Weighted clusters for the spin-1/2 Heisenberg model in a field on the rhombus-decorated CdSO₄ net, J = (1, 1), h = 2

Spins 1/2 sit on the infinite CdSO₄ net with every bond replaced by two paths of two bonds. Its 3D cell has ten sites (A1, A2, B1 to B4, C1 to C4), and B1(−1,0,0) is B1 shifted by (−1,0,0) cells. Each cell's 16 bonds form two symmetry classes:
class 1, J₁ = 1: A1–B1, A1–B1(−1,0,0), A1–B4, A1–B4(1,0,0), A2–B2, A2–B2(0,−1,0), A2–B3, A2–B3(0,−1,0) (making one-dimensional strands)
class 2, J₂ = 1: A1–C1, A1–C2, A1–C3, A1–C4(0,0,1), A2–C1, A2–C2, A2–C3(0,0,−1), A2–C4 (making one-dimensional strands)
H = Σ J Sᵢ·Sⱼ − h Σ Sᶻᵢ counts each bond once, with h = 2 and ħ = 1. Bound the ground-state energy per site, e.

Bounds are rounded outwards (lower ones down, upper ones up). Gaps and percentages come from the printed numbers.

Let c₁, c₂ be the means of ⟨S·S⟩ over each class and m(A), m(B), m(C) those of ⟨Sᶻ⟩ over each letter's sites. Then e = 0.8 c₁ + 0.8 c₂ − 0.4 m(A) − 0.8 m(B) − 0.8 m(C). Let each bond take the field 0.25 |J| from an A site, |J| from a B site and |J| from a C site. One bond splits by its total Sᶻ, with levels −0.875, 0.375, −0.375, 0.875. Term by term, e ≥ −(8/5) × 0.875 = −1.4000.

Any state bounds e from above. These repeat a unit along the given cell vectors, perhaps with commuting or disjoint gates on top, so that interval arithmetic can evaluate them on the infinite lattice.
optimized unit | repeated by | e ≤
ten unentangled spins | (1,0,0) (0,1,0) (0,0,1) | −1 + 10⁻⁶
ten spins with 16 commuting gates exp(−iθSᶻSᶻ), one a bond, in local axes | (1,0,0) (0,1,0) (0,0,1) | −1.0856
two 10-site clusters | (1,0,0) (0,1,0) (0,0,2) | −1.0590
one 10-site cluster joined by two 4-site gates | (1,0,0) (0,1,0) (0,0,1) | −1.0863

For Anderson's cluster bound, spread one cell's total couplings, 8 for c₁, 8 for c₂, −4 for m(A), −8 for m(B) and −8 for m(C), over the matching terms in a cluster, to make an operator W. Averaged over its symmetry copies, ⟨W⟩ = 10e in the ground state, so e ≥ λ/10 for its lowest eigenvalue λ. The weights can be tuned, and other terms added with weights that cancel over equivalent places, since neither changes that average. These are six of 50 clusters tried with tuned weights, each the best trade-off of bound and simplicity in its size range, except V, picked as a weaker contrast:
I, a class-1 bond with three of its eight neighbours: A1, B1, A1(1,0,0), C1, C3
II, a class-1 bond with five of its eight neighbours: A1, B1, A1(1,0,0), C1, C3, C2, C4(0,0,1)
III, a class-1 bond with seven of its eight neighbours: A1, B1, A1(1,0,0), B1(−1,0,0), C1, C3, B4, C2, C4(0,0,1)
IV, a class-2 bond with its eight neighbours and two further sites: A1, C1, C2, A2, C3, C4(0,0,1), B1, B1(−1,0,0), B4, B4(1,0,0), A1(1,0,0), A1(−1,0,0)
V, a class-2 square with eight of its twelve neighbours: A1, C1, A2, C2, B1, B2, B3, B4, B1(−1,0,0), B2(0,−1,0), B3(0,−1,0), B4(1,0,0)
VI, A1 with its eight neighbours and four further sites: A1, B1, B4, B1(−1,0,0), B4(1,0,0), A1(1,0,0), A1(−1,0,0), C1, C2, C3, C4(0,0,1), A2, A2(0,0,1)

The table has certified lower bounds on e, with the number of free weights in brackets. The gap is from a row's best bound to the best trial state's energy, relative to that energy's magnitude, 1.0863.
cluster | sites | bonds by class | equal weights | tuned weights | added pair terms | added three-site terms | gap | seconds
I | 5 | 2+2 | −1.1876 | −1.1793 (2) | −1.1793 (4) | −1.1793 (5) | 8.6% | 0.2
II | 7 | 2+4 | −1.1468 | −1.1401 (4) | −1.1401 (12) | −1.1401 (31) | 5.0% | 0.5
III | 9 | 4+4 | −1.1988 | −1.1193 (8) | −1.1193 (30) | −1.1193 (119) | 3.0% | 0.8
IV | 12 | 8+6 | −1.1299 | −1.0950 (6) | −1.0944 (20) | −1.0944 (97) | 0.75% | 4
V | 12 | 8+4 | −1.1278 | none free | none free | none free | 3.8% | 0.6
VI | 13 | 8+8 | −1.1226 | −1.0933 (4) | −1.0933 (8) | not run | 0.64% | 2
On VI, tuned weights close 81% of the gap from −1.1226 and added pair terms none. The 9 sites of III beat the 12 of V by 0.0085.

Number the sites of IV from 1 to 12. Each row's terms share its weight evenly.
for | terms | equal weight | mean in a ground state of that W | tuned weight
c₁ | 1–7, 1–8, 1–9, 1–10 | 4 | −0.273 | 5.88
c₁ | 7–11, 8–12, 9–12, 10–11 | 4 | −0.435 | 2.12
c₂ | 1–2, 1–3 | 8/3 | −0.301 | 3.99
c₂ | 1–5, 1–6 | 8/3 | −0.334 | 1.97
c₂ | 2–4, 3–4 | 8/3 | −0.448 | 2.04
m(A) | 1 | −1 | −0.411 | −1.81
m(A) | 4 | −1 | −0.373 | −1.08
m(A) | 11, 12 | −2 | −0.398 | −1.11
m(B) | 7, 8, 9, 10 | −8 | 0.442 | −8
m(C) | 2, 3 | −4 | 0.423 | −7.95
m(C) | 5, 6 | −4 | 0.483 | −0.05
Equal weights let c₁ be −0.435 on 7–11 but −0.273 on the equivalent 1–7. Tuning gives these two terms the weights 0.53 and 1.5, and both means become −0.307 in a mixture of the tuned W's lowest states. For total Sᶻ = 0, 1, 2, 3, 4, W's lowest levels are −10.0411, −10.5688, −10.9496, −10.9492, −10.9220, and no other sector goes below the least of them. With these rounded weights, interval Cholesky factorization proves W ≥ −10.9497, so e ≥ −1.0950.

That optimum still tells apart operators that the lattice makes equivalent. Added terms equalize the set below, the best of up to four tried, using one of the 14 further free weights.
added terms | mean beforehand | weight
SˣSˣ + SʸSʸ on 2–11, 2–12, 3–11, 3–12 | −0.021 | 0.2
SˣSˣ + SʸSʸ on 5–11, 5–12, 6–11, 6–12 | −0.067 | −0.2
The eleven earlier weights are now 5.9, 2.1, 4, 1.9, 2.1, −1.8, −1.1, −1.1, −8, −8.3, 0.3. With this rounding, W ≥ −10.9446, so e ≥ −1.0945, a gain of 0.0005. The table's −1.0944 comes from a separate certificate, with all 20 free weights tuned to seven decimals.

The best lower bound is the table's entry for VI with tuned weights, whose certificate isn't printed. So −1.0933 ≤ e ≤ −1.0863, which is 0.0863 to 0.0933 below the unentangled state's −1.
uncertified mean | optimum of cluster VI | best trial state | difference × coefficient in e
c₁ | −0.3085 | −0.2968 | 0.0094
c₂ | −0.3085 | −0.3111 | −0.0021
m(A) | −0.3932 | −0.4064 | 0.0053
m(B) | 0.4731 | 0.4783 | −0.0042
m(C) | 0.4731 | 0.4749 | −0.0014
The last column adds up to 0.0070, which is cluster VI's gap.

Retuning cluster IV, without added terms, at other values of h gives these bounds, beside some of its uncertified means:
h | e ≥ | m(A) | m(B) | m(C)
0.5 | −0.6463 | −0.38 | 0.47 | 0.47
1 | −0.7956 | −0.39 | 0.47 | 0.47
1.5 | −0.9452 | −0.39 | 0.47 | 0.47
2.5 | −1.2449 | −0.39 | 0.47 | 0.47
3 | −1.3950 | −0.39 | 0.47 | 0.47
4 | −1.7043 | −0.19 | 0.47 | 0.47
Used as a trial state at another h, the original ground state has energy e + (−0.2 m(A) − 0.4 m(B) − 0.4 m(C))(h − 2), which can't be below that row's bound. Since e ≤ −1.0863, h = 3 gives 0.2 m(A) + 0.4 m(B) + 0.4 m(C) ≤ (−1.3950 + 1.0863)/(−1) ≤ 0.309 and h = 0.5 gives 0.2 m(A) + 0.4 m(B) + 0.4 m(C) ≥ (−0.6463 + 1.0863)/1.5 ≥ 0.293.